Second-order perturbation theory made rigorous: a lower bound on the ²S energy of Ti¹⁷⁺

In Ti¹⁷⁺, N = 5 electrons move around a fixed nucleus of charge Z = 22. In atomic units their nonrelativistic Hamiltonian is H = Σ h_i + Σ 1/r_ij, with h = −½∇² − Z/r and the second sum over the 10 pairs. We bound E, the lowest energy with total spin S = 1/2, orbital angular momentum L = 0 and even parity, in the continuum and not just in a basis set. H conserves those and the z components of S and L, so we fix them all. States and levels of H always mean those of this sector. Working is shown rounded, but the final bounds have been verified in interval arithmetic from the exact integrals. Bounds on E are rounded outwards, and the windows between them come from the printed numbers. Some other working uses unrounded values, so its last digits may not match, and a number printed as zero may only be small.

Shells and pairs
The levels of h are −Z²/2n², which is −242 for the K shell (1s) and −60.5 for the L shell (2s and 2p). Call everything orthogonal to them external, or X. There h ≥ −Z²/18 = −26.9. The lowest occupation of the shells is K²L³, with a one-electron energy of −(11/8)Z² = −665.5. Its only ²S term comes from the configuration 1s² 2s 2p². Call it Φ. Here are the hydrogenic pair states ψ, with the mean number of pairs that Φ has in each. The last column is the squared norm of the part of ψ/r₁₂ in which both electrons are external.
pair | number | ⟨r₁₂⟩ | ⟨1/r₁₂⟩ | both external
1s² ¹S | 1 | 0.09943 | 13.75 | 92.7
1s2s ¹S | 1/2 | 0.2805 | 5.100 | 17.6
1s2s ³S | 3/2 | 0.2846 | 4.134 | 0.478
1s2p ¹P° | 1 | 0.2322 | 5.717 | 9.14
1s2p ³P° | 3 | 0.2446 | 4.966 | 2.12
2s² ¹S | 0 | 0.3848 | 3.309 | –
2s2p ¹P° | 1/2 | 0.3058 | 4.211 | 6.21
2s2p ³P° | 3/2 | 0.4048 | 2.922 | 0.771
2p² ¹S | 1 | 0.3105 | 4.770 | 15.9
2p² ³P | 0 | 0.3281 | 3.609 | –
2p² ¹D | 0 | 0.3211 | 4.073 | –
The pairs 2s² ¹S and 2p² ¹S have the same symmetry. The element between them is 0.08580 for r₁₂.

The upper bound
Summed over the pairs, the repulsion is 13.75 + (1/2)·5.100 + (3/2)·4.134 + 5.717 + 3·4.966 + (1/2)·4.211 + (3/2)·2.922 + 4.770 = 54.4, so the hydrogenic state has the energy −611.1. With Z − q in place of Z in its orbitals, it has −(11/8)(Z² − q²) + 2.472(Z − q). That is least at q = 0.899, and gives E ≤ −612.2. Hydrogenic orbitals with the separate charges 21.6 for 1s, 20.6 for 2s and 19.6 for 2p, made orthogonal in order of n, give E ≤ −613.0.

Floors under the other states
Bazley's inequality says that 1/r₁₂ ≥ Π(Π r₁₂ Π)⁻¹Π for any projector Π on pair states. For each pair we may choose Π according to where the other electrons are, since that commutes with everything that acts on the pair. Take Π to project on the KK, KL or LL pair states, whichever makes the number of K electrons 2. The resulting Hamiltonian conserves the occupation of the shells. With two K electrons, each pair within the K and L shells keeps a repulsion of 1/⟨r₁₂⟩. The exception is 2s² ¹S with 2p² ¹S, whose 2 × 2 matrix has to be inverted. That gives them 2.770 and 3.432, with −0.7652 between them. All other pairs keep nothing.

In K²L²X, the K and L electrons must have spin 0 or 1. Of such terms, 1s² 2s² with 1s² 2p² ¹S keeps the least repulsion, 10.06 + 3.565 + 3·3.513 + 2.770 = 26.9 in 1s² 2s², likewise 30.1 in 1s² 2p², and −0.8 between them. The lower eigenvalue of that matrix is 26.8. In the same way, each other occupation that occurs in the sector has a floor under its energy.
occupation | one-electron energy ≥ | lowest term | repulsion kept | floor
K²L²X | −631.9 | 1s² 2s² with 1s² 2p² ¹S | 26.8 | −605.1
K²LX² | −598.3 | 1s² 2s ²S | 17.1 | −581.2
KL⁴ | −484.0 | – | 0 | −484.0
KL³X | −450.4 | – | 0 | −450.4
KL²X² | −416.8 | – | 0 | −416.8
L⁵ | −302.5 | – | 0 | −302.5
L⁴X | −268.9 | – | 0 | −268.9
L³X² | −235.3 | – | 0 | −235.3
Of the remaining occupations that symmetry doesn't rule out, K²X³ has the lowest floor, −554.6.
Φ itself keeps a repulsion of 42.5, for an energy of −623.0. So far, then, E ≥ −623.1.

Treating Φ exactly
We needn't give up any repulsion in Φ. Let μ = ⟨Φ|H|Φ⟩ = −611.1, and let R = (H − μ)Φ be the residual. Divide the states orthogonal to Φ into parts, such that H is at least the operator that equals μ + g_c on part c, and let w_c be the squared norm of R in that part. For a state aΦ + Σ χ_c, completing the square in each χ_c gives
⟨H − μ + x⟩ ≥ x|a|² + Σ [2 Re(a⟨χ_c|R⟩) + (x + g_c)|χ_c|²] ≥ [x − Σ w_c/(x + g_c)]|a|².
So E ≥ μ − x whenever every x + g_c is positive and x ≥ Σ w_c/(x + g_c). This is the Feshbach–Schur, or Löwdin, bound. Each gap g_c is a floor less μ.

Since Φ is an eigenstate of Σ h_i, R is just the part of (Σ 1/r_ij)Φ that is orthogonal to Φ. Its weight in KL²X² is (1/2)·17.6 + (3/2)·0.478 + 9.14 + 3·2.12 = 25.0. Its weight in K²L²X can be estimated from the spherical mean Y(r) of the potential that an outer electron feels from the others. The external part of Y times its orbital has a squared norm of ⟨Y²⟩ less the part within K and L, which is 332.7 − 286.5 = 46.3 for 2s and 375.6 − 332.9 = 42.7 for 2p. That adds up to 132 over the outer electrons, and with exchange and the other moves it is 107. Its whole squared norm is the variance σ² = 295, and the lowest gap is g = 6.0. Temple's inequality would give x = σ²/g = 49.2. Our inequality with a single part needs x(x + 6.0) = 295, or x = 14.4. But not all of R lies at the lowest floor. With one part for each occupation, x = 8.6:
part | weight w | gap g | w/(x + g)
K²L²X | 107 | 6.0 | 7.4
K²LX² | 20.1 | 30.0 | 0.5
KL⁴ | 8.25 | 127.1 | 0.1
KL³X | 37.1 | 160.7 | 0.2
KL²X² | 25.0 | 194.3 | 0.1
L⁵ | 0.564 | 308.6 | 0.0
L⁴X | 3.64 | 342.2 | 0.0
L³X² | 92.7 | 375.8 | 0.2

Step 1
We can divide a part further by the hydrogenic shell n of its external electrons, counting the continuum as n = ∞. Beyond shell n, each has h ≥ −Z²/2(n + 1)². At each step we try separating the next shell wherever we can, as far as n = 4 for one external electron and n = 3 for two.

Fixing the angular momentum l of a lone external electron fixes the parity of the others and limits their L, which can rule out their lowest term. In each part of K²L²X that isn't yet divided by l, we try separating the l with the most weight among those that would raise the floor.

The Hamiltonian H′ behind the floors discards D = H − H′ ≥ 0, whose mean in Φ is Δ = 54.4 − 42.5 = 11.9. With P = |Φ⟩⟨Φ|, our bound amounts to dropping (1 − P)D(1 − P). If we drop (1 − τP)D(1 − τP) instead, R is multiplied by τ, and Φ loses (1 − τ)²Δ. Writing s = Σ w_c/(x + g_c), the condition becomes x ≥ (1 − τ)²Δ + τ²s, which at the best τ is x ≥ sΔ/(s + Δ).

Of the seven divisions that we try, we list the best two.
try | x falls by
separate n = 3 in K²L²X | 1.7
separate l = 1 in K²L²X | 0.2
use the discarded repulsion | 3.0
So we use the discarded repulsion. Then x = 5.6, with s = 10.5.

Step 2
Of the seven divisions that we try, we list the best three.
try | x falls by
separate n = 3 in K²L²X | 0.9
separate l = 1 in K²L²X | 0.1
separate n = 3 in K²LX² | 0.0
So we separate n = 3 in K²L²X. Then x = 4.7, with:
part | weight w | gap g | w/(x + g)
K²L²X with n = 3 for X | 34.7 | 6.0 | 3.2
K²L²X with n ≥ 4 for X | 72.6 | 17.8 | 3.2

Step 3
The floors don't need any repulsion in Φ. So where Π would put a pair's electron back in the L shell to make K²L³, we can instead project on pairs with that electron in shell n = 3. The largest eigenvalue of r₁₂ is under 13.62/Z with a K partner and 16.81/Z with an L partner, so that shell's floor in K²L²X rises by 22(2/13.62 + 2/16.81) = 5.8. But Φ then keeps only its KK repulsion, so Δ grows to 44.3.

Of the eight divisions that we try, we list the best three.
try | x falls by
separate l = 1 in K²L²X with n = 3 for X | 0.1
separate n = 4 in K²L²X | 0.2
separate n = 3 in K²LX² | 0.1
let the n = 3 electron of K²L²X feel the repulsion | −0.9
We keep a try only if it lowers x by at least 0.2, before rounding. Here none does, so we stop.

The proof
Take x = 4.7. The lowest gap of any state is 6.0, so every x + g_c is positive, and Σ w_c/(x + g_c) = 34.706/10.692 + 72.589/22.456 + 20.137/34.658 + 8.2472/131.83 + 37.075/165.44 + 25.020/199.05 + 0.56416/313.33 + 3.6407/346.94 + 92.726/380.55 = 7.73. With Δ = 11.92, that makes sΔ/(s + Δ) = 4.69 ≤ x. So E ≥ μ − 4.7, with μ ≥ −611.2.

Result
−615.9 ≤ E ≤ −613.0. The window of 2.9 is 5.3% of the hydrogenic state's repulsion, where Bazley's inequality alone left 10.1.